Borromean windows of AABC and its parts, in hollow wells

Particles move in the three-dimensional continuum at zero total momentum, with H = Σkᵢpᵢ² + gΣxᵢⱼ v(rᵢⱼ), p = −i∇ and v(r) = −r exp(−r). Here k = ħ²/2m is 1 for A, 1/5 for B and 1 for C, and x is 1.3 for AA, 1 for AB, 1.7 for AC and 0.8 for BC. Like particles are bosons. For AAB, AAC, ABC and AABC, numbered as written, bound the critical g above which H has negative spectrum. Which can be bound while none of their parts is?

Bounds are rounded outwards (lower ones down, upper ones up), which can only narrow a proved window. The table's ratios come from the printed bounds, and are also rounded outwards.

Counting nodes at zero energy shows that p² + gv first binds at g₀ ∈ [0.67668, 0.67669]. So a pair binds at g₀(kᵢ + kⱼ)/x, which is in [1.0410, 1.0411] for AA, [0.8120, 0.8121] for AB, [0.7960, 0.7962] for AC and [1.0150, 1.0151] for BC.
If the kinetic energy T is at least Σaᵢⱼpᵢⱼ², with each pᵢⱼ conjugate to rᵢⱼ, then H ≥ 0 for g ≤ g₀ min(a/x). The naive shares (kᵢ + kⱼ)/(number of bodies − 1) drop each pair's overall motion, and Hall and Post's (kᵢ + kⱼ)(mᵢ + mⱼ)/Σm do not. Better still, take a simplex with squared edges Dᵢⱼ, put (Dⱼₗ − Dᵢₗ)/2Dᵢⱼ of each spectator's pₗ into pᵢⱼ, match T whenever pᵢ = −pⱼ and the rest vanish, and tune D until a is nearly proportional to x. Shares and their equations are exact rationals, used unrounded, and decimals of a/x are rounded down. In the other direction, a trial state has negative energy above g = ⟨T⟩/⟨−Σxv⟩.

AAB. For AA and AB, the naive a/x = (10/13, 3/5) gives 0.4060, and Hall and Post's (0.4395, 36/35) gives only 0.2974. Edges D₁₂ = 36 and D₁₃ = 25 give p₁₂ = (p₁ − p₂)/2 and p₁₃ = (p₁ − p₃)/2 − (11/50)p₂. Matching needs
a₁₂ + (648/625) a₁₃ = 2
(1/4) a₁₂ + (674/625) a₁₃ = 6/5
so T = (713/640) p₁₂² + (875/1024) (p₁₃² + p₂₃²). Now a/x ≥ (0.8569, 0.8544), and nothing binds up to 0.5781. A Gaussian with ⟨r²⟩ ≈ (41.1, 29.3) has ⟨T⟩ ≤ 0.1924 and ⟨Σxv⟩ ≤ −0.2247, so its energy is negative from g = 0.8563.

AAC. For AA and AC, the naive a/x = (10/13, 10/17) gives 0.3980, and Hall and Post's (40/39, 0.7843) gives 0.5307. Edges D₁₂ = 29 and D₁₃ = 26 give p₁₂ = (p₁ − p₂)/2 and p₁₃ = (p₁ − p₃)/2 − (3/52)p₂. Matching needs
a₁₂ + (841/1352) a₁₃ = 2
(1/4) a₁₂ + (3233/2704) a₁₃ = 2
so T = (2068/1875) p₁₂² + (2704/1875) (p₁₃² + p₂₃²). Now a/x ≥ (0.8484, 0.8483), and nothing binds up to 0.5740. A Gaussian with ⟨r²⟩ ≈ (35.0, 31.7) has ⟨T⟩ ≤ 0.2760 and ⟨Σxv⟩ ≤ −0.3262, so its energy is negative from g = 0.8462.

ABC. For AB, AC and BC, the naive a/x = (3/5, 10/17, 3/4) gives 0.3980, and Hall and Post's (36/35, 0.3361, 9/7) gives only 0.2274. Edges D₁₂ = 35, D₁₃ = 47 and D₂₃ = 39 give p₁₂ = (p₁ − p₂)/2 − (4/35)p₃, p₁₃ = (p₁ − p₃)/2 + (2/47)p₂ and p₂₃ = (p₂ − p₃)/2 + (2/13)p₁. Matching needs
a₁₂ + 0.2093 a₁₃ + 0.1198 a₂₃ ≈ 1.2
0.3773 a₁₂ + a₁₃ + 0.4275 a₂₃ ≈ 2
0.1488 a₁₂ + 0.2944 a₁₃ + a₂₃ ≈ 1.2
so T ≈ 0.8266 p₁₂² + 1.404 p₁₃² + 0.6636 p₂₃². Now a/x ≥ (0.8266, 0.8261, 0.8295), and nothing binds up to 0.5590. A Gaussian with ⟨r²⟩ ≈ (28.6, 36.7, 31.1) has ⟨T⟩ ≤ 0.1992 and ⟨Σxv⟩ ≤ −0.2410, so its energy is negative from g = 0.8266.

AABC. For AA, AB, AC and BC, the naive a/x = (20/39, 2/5, 0.3921, 1/2) gives 0.2653, and Hall and Post's (5/13, 9/10, 5/17, 9/8) gives only 0.1990. Edges D₁₂ = 103, D₁₃ = 74, D₁₄ = 99 and D₃₄ = 76 give p₁₂ = (p₁ − p₂)/2, p₁₃ = (p₁ − p₃)/2 − (29/148)p₂ − (23/148)p₄, p₁₄ = (p₁ − p₄)/2 − (2/99)p₂ + (1/99)p₃ and p₃₄ = (p₃ − p₄)/2 + (25/152)(p₁ + p₂). Matching needs
a₁₂ + 0.9687 a₁₃ + 0.5412 a₁₄ ≈ 2
(1/4) a₁₂ + 1.0924 a₁₃ + 0.2409 a₁₄ + 0.1126 a₃₄ ≈ 1.2
(1/4) a₁₂ + 0.4312 a₁₃ + 1.2302 a₁₄ + 0.4415 a₃₄ ≈ 2
0.2375 a₁₃ + 0.5204 a₁₄ + a₃₄ ≈ 1.2
so T ≈ 0.8202 p₁₂² + 0.6254 (p₁₃² + p₂₃²) + 1.061 (p₁₄² + p₂₄²) + 0.4995 p₃₄². Now a/x ≥ (0.6309, 0.6253, 0.6238, 0.6244), and nothing binds up to 0.4221. A Gaussian with ⟨r²⟩ ≈ (37.8, 27.9, 36.1, 28.4) has ⟨T⟩ ≤ 0.3217 and ⟨Σxv⟩ ≤ −0.5144, so its energy is negative from g = 0.6254.

Sums of correlated Gaussians (their number and time in brackets) give upper bounds. The last column is the critical g relative to the g at which one of the cluster's pairs first binds, so it is at most 1.
cluster | critical g ≥ | ≤, small basis | ≤, large basis | ratio
AAB | 0.5781 | 0.6935 (8, 0.2 s) | 0.6903 (32, 1.3 s) | [0.711, 0.851]
AAC | 0.5740 | 0.6862 (8, 0.1 s) | 0.6826 (32, 1.7 s) | [0.720, 0.858]
ABC | 0.5590 | 0.6759 (8, 0.2 s) | 0.6681 (32, 0.9 s) | [0.702, 0.840]
AABC | 0.4221 | 0.5407 (10, 0.3 s) | 0.5366 (48, 7.1 s) | [0.530, 0.675]
AAB is bound with no bound part for 0.6903 < g ≤ 0.8120. AAC is bound with no bound part for 0.6826 < g ≤ 0.7960. ABC is bound with no bound part for 0.6681 < g ≤ 0.7960. AABC is bound with no bound part for 0.5366 < g ≤ 0.5590.